How small can Bk¹⁶⁺ be?

The berkelium ion Bk¹⁶⁺ has 81 electrons and a fixed nucleus, with H = Σᵢ(−½∇ᵢ² − 97/rᵢ) + W (continuum, nonrelativistic, atomic units), where W sums 1/rᵢⱼ over 3240 pairs. What do bounds on energies prove about ⟨Σrᵢ⟩, ⟨Σrᵢ²⟩ and ⟨Σ1/rᵢ²⟩ in an exact ground state, of energy E?

Bounds are rounded outwards (lower ones down, upper ones up), as are the two percentages that pin ⟨Σ1/rᵢ²⟩. The gap and percentages come from the printed numbers.

The Hartree–Fock determinant [Xe] 4f¹⁴ 5d¹⁰ 5f³ ⁴I° gives E ≤ −29027. So for an observable A and any number t, a lower bound L on H + tA gives, in the ground state, t⟨A⟩ ≥ L − E ≥ L + 29027. Smearing the 81 electrons to Gaussians of width s lowers their repulsion, and their difference from a screening charge (charges q shaped like exp(−r²/a²)) has a positive Coulomb energy. Dropping that square gives Onsager's inequality W ≥ Σᵢu(rᵢ) − D, with u(r) = maxₛ[Σq erf(r/√(a² + s²))/r − 1/(√(2π)s)] and D = ΣΣqq′/√(π(a² + a′²)). That leaves independent electrons, whose lowest levels we add up. At t = 0, (q, a) = (3.2, 0.02), (13.8, 0.073), (33.6, 0.22), (30, 0.57) gives D ≤ 10251.32 (the unrounded sum of self-energies near 204, 1041, 2047, 630 and cross terms near 658, 549, 190, 2257, 813, 1862). At a few radii, with one term for each Gaussian and the smeared electron's self-energy last, adding the terms as rounded:

r | best s | u(r) | screened charge 97 − ru
0.01 | 0.011 | 149 + 210 + 172 + 59 − 36 = 554 | 91.5
0.03 | 0.016 | 96 + 198 + 171 + 59 − 25 = 499 | 82.0
0.1 | 0.035 | 32.0 + 126.9 + 159.4 + 58.7 − 11.4 = 365.6 | 60.4
0.3 | 0.082 | 10.7 + 46.0 + 104.1 + 53.9 − 4.9 = 209.8 | 34.1
1 | 0.32 | 3.20 + 13.80 + 33.59 + 29.08 − 1.25 = 78.42 | 18.6

Lower bounds on the filled levels of −½∇² − 97/r + u are 1s² −4166.38, 2s² −746.04, 2p⁶ −725.66, 3s² −202.26, 3p⁶ −191.68, 3d¹⁰ −171.30, 4s² −61.92, 4p⁶ −56.83, 4d¹⁰ −47.13, 4f¹⁴ −33.62, 5s² −22.58, 5p⁶ −20.44, 5d¹⁰ −16.57, 5f³ −11.72, so E ≥ −19221.86 − 10251.32 ≥ −29474. That gap, 447 or 1.5% of the upper bound's size, gets divided by t, so t can't be small, while a large t distorts the atom.

The virial theorem puts the kinetic energy at T ≤ 29474. Hardy's inequality gives ⟨Σ1/rᵢ²⟩ ≤ 8T ≤ 235792. Filling oscillator shells, 2 × 1.5 + 6 × 2.5 + 12 × 3.5 + 20 × 4.5 + 30 × 5.5 + 11 × 6.5 = 386.5, gives ⟨Σrᵢ²⟩ ≥ 386.5²/2T ≥ 2.5. Filling hydrogenic ones gives ⟨Σ1/rᵢ⟩ ≤ 2√((2/2 + 8/8 + 18/18 + 32/32 + 21/50)T) ≤ 722, so ⟨Σrᵢ⟩ ≥ 81²/722 ≥ 9.0. Adding tA to the one-electron potential, and refitting the screening, gives, around the best t:

A | t | L | ⟨A⟩
Σ1/rᵢ² | −0.015 | −30281 | ≤ 83600
Σ1/rᵢ² | −0.03 | −31212 | ≤ 72834
Σ1/rᵢ² | −0.07 | −34722 | ≤ 81358
Σ1/rᵢ² | 0.03 | −28127 | ≥ 30000
Σ1/rᵢ² | 0.07 | −26706 | ≥ 33157
Σ1/rᵢ² | 0.15 | −24605 | ≥ 29480
Σrᵢ | 100 | −26991 | ≥ 20.3
Σrᵢ | 200 | −24817 | ≥ 21.0
Σrᵢ | 500 | −19219 | ≥ 19.6
Σrᵢ² | 100 | −28335 | ≥ 6.9
Σrᵢ² | 200 | −27475 | ≥ 7.7
Σrᵢ² | 500 | −25539 | ≥ 6.9

With the term 200r², (q, a) = (2.4, 0.017), (9.9, 0.057), (21.4, 0.15), (47.2, 0.33) gives D ≤ 12162.36 and, per electron, the lower bounds 1s² −4121.26, 2s² −705.71, 2p⁶ −684.59, 3s² −164.89, 3p⁶ −154.21, 3d¹⁰ −133.67, 4s² −18.59, 4p⁶ −13.65, 4d¹⁰ −4.52, 4f¹⁴ 7.18, 5s² 47.54, 5p⁶ 49.92, 5d¹⁰ 53.89, 5g³ 57.14, so H + tA ≥ −15312.06 − 12162.36 ≥ −27475. Hence ⟨Σrᵢ²⟩ ≥ (−27475 + 29027)/200 ≥ 7.7. Compared with t = 0, this filling has 3 more in 5g, with 3 fewer in 5f.

With the term 200r, (q, a) = (2.4, 0.017), (9.5, 0.056), (26, 0.15), (43.1, 0.34) gives D ≤ 12488.64 and, per electron, the lower bounds 1s² −4106.84, 2s² −684.00, 2p⁶ −664.29, 3s² −133.02, 3p⁶ −123.18, 3d¹⁰ −104.55, 4s² 23.54, 4p⁶ 28.12, 4d¹⁰ 36.44, 4f¹⁴ 46.80, 5s² 93.07, 5p⁶ 95.28, 5d¹⁰ 98.95, 5f³ 102.46, so H + tA ≥ −12327.94 − 12488.64 ≥ −24817. Hence ⟨Σrᵢ⟩ ≥ (−24817 + 29027)/200 ≥ 21.0.

The term −0.03/r² lowers the effective l of s states to √(¼ − 0.06) − ½ = −0.064. Then (q, a) = (3.1, 0.018), (13.1, 0.069), (33.1, 0.21), (31.3, 0.56) gives D ≤ 10359.95 and, per electron, the lower bounds 1s² −4815.50, 2s² −813.95, 2p⁶ −742.74, 3s² −217.69, 3p⁶ −195.28, 3d¹⁰ −172.66, 4s² −66.31, 4p⁶ −57.91, 4d¹⁰ −47.58, 4f¹⁴ −33.79, 5s² −23.82, 5p⁶ −20.73, 5d¹⁰ −16.66, 5f³ −11.75, so H + tA ≥ −20851.81 − 10359.95 ≥ −31212. Hence ⟨Σ1/rᵢ²⟩ ≤ (−31212 + 29027)/(−0.03) ≤ 72834.

For comparison, per electron in the determinant's (not canonical) orbitals:

subshell | ⟨1/r²⟩ | ⟨r⟩ | ⟨r²⟩
1s | 18638 | 0.0156 | 0.000324
2s | 2123 | 0.0650 | 0.00495
2p | 710 | 0.0548 | 0.00363
3s | 503 | 0.161 | 0.0296
3p | 169 | 0.153 | 0.0269
3d | 99.1 | 0.132 | 0.0202
4s | 141 | 0.340 | 0.130
4p | 47.0 | 0.338 | 0.129
4d | 26.6 | 0.332 | 0.127
4f | 16.7 | 0.315 | 0.115
5s | 38.6 | 0.682 | 0.518
5p | 12.8 | 0.704 | 0.552
5d | 6.73 | 0.754 | 0.639
5f | 3.47 | 0.872 | 0.864
sum over all 81 | 50089 | 29.2 | 17.7

So ⟨Σ1/rᵢ²⟩, of which 1s supplies 74%, is pinned between 66% and 146% of the determinant's value. The bound on ⟨Σrᵢ⟩ reaches 72% (from T alone, 31%), and that on ⟨Σrᵢ²⟩, of which 5d supplies 36%, reaches 44% (from T alone, 14%). Neither gets an upper bound, since for t < 0 the energy is unbounded below.